Sharing out the kinetic energy in LiH₂⁴⁺ as a bent triatomic

Nuclei 1–3, of charges 1, 3, 1, are fixed in the xy plane with R₁₂ = 1.5, R₂₃ = 2.25 and an angle of 45° at 2, which the x axis bisects. An electron in ℝ³, at distances r₁, r₂, r₃ from them, has H = −½Δ − 1/r₁ − 3/r₂ − 1/r₃ in atomic units. How well do fragments of fewer than 3 nuclei bound its ground energy E from below?

Bounds are rounded outwards (lower ones down, upper ones up). Gaps, and the percentages of them closed, come from the printed bounds.

The point group is Cs, and no two sites are equivalent. The distances are
site | to 1 | to 2 | to 3
1 | 0 | 1.5 | 1.59
2 | 1.5 | 0 | 2.25
3 | 1.59 | 2.25 | 0

If H is an average of Hamiltonians with charges on fewer sites, E is at least the average of their ground energies, since H's ground state is a trial state for each of these fragments. Single atoms do best with charge 5 each and the weights 1/5, 3/5 and 1/5, which gives E ≥ −12.5. For more sites, a search with linear programs picks weights, and charges in steps of 0.5. Pairs are certified in spheroidal coordinates.

With nearest-neighbour pairs:
−½Δ − 0.5/r₁ − 4/r₂ (sites 1.5 apart) ≥ −8.334, weight 1/4
−½Δ − 3.5/r₁ − 4/r₃ (sites 1.59 apart) ≥ −10.223, weight 1/4
−½Δ − 4/r₂ ≥ −8, weight 1/2
The charges add up: (1/4)(0.5) + (1/4)(3.5) = 1 on {1}; (1/4)(4) + (1/2)(4) = 3 on {2}; (1/4)(4) = 1 on {3}. So E ≥ −(1/4)(8.334) − (1/4)(10.223) − (1/2)(8) ≥ −8.640.

With all pairs:
−½Δ − 1.5/r₁ − 3/r₂ (sites 1.5 apart) ≥ −5.518, weight 2/5
−½Δ − 2/r₁ − 3/r₂ ≥ −5.871, weight 1/5
−½Δ − 3/r₂ − 2.5/r₃ (sites 2.25 apart) ≥ −5.621, weight 2/5
The charges add up: (2/5)(1.5) + (1/5)(2) = 1 on {1}; (2/5)(3) + (1/5)(3) + (2/5)(3) = 3 on {2}; (2/5)(2.5) = 1 on {3}. So E ≥ −(2/5)(5.518) − (1/5)(5.871) − (2/5)(5.621) ≥ −5.630.

All 3 nuclei together, with 12 Sturmian shells each, give −5.649 ≤ E ≤ −5.583 in 1.9 s. Gaps are measured from −5.583.
fragments | site sets tried | lower | gap/(−E) | previous gap closed | added time
atoms | 3 | −12.5 | 124% | – | –
nearest-neighbour pairs | 2 | −8.640 | 55% | 56% | 0.4 s
all pairs | 3 | −5.630 | 0.84% | 98% | 0.5 s

By weight, the chosen pairs are 1.80 apart, against 1.78 over all 3 pairs. Searching again without one pair takes −5.630 to −8.640 for {2,3} and −8.446 for {1,2}. The pair bound lets each fragment choose its own state, with these uncertified moments:
state | ⟨−½Δ⟩ | ⟨1/r⟩ at 1 | ⟨1/r⟩ at 2 | ⟨1/r⟩ at 3
{1,2}, charges 1.5, 3 | 4.45 | 0.695 | 2.97 | –
{1,2}, charges 2, 3 | 4.37 | 0.721 | 2.93 | –
{2,3}, charges 3, 2.5 | 4.46 | – | 2.98 | 0.455
all 3 | 4.5 | 0.687 | 2.98 | 0.451

The nuclei repel by at least 3.960, so the −5.630 from all pairs, unlike the atoms' bound, puts this geometry above −4.5, the energy of Li²⁺ and 2 distant bare nuclei.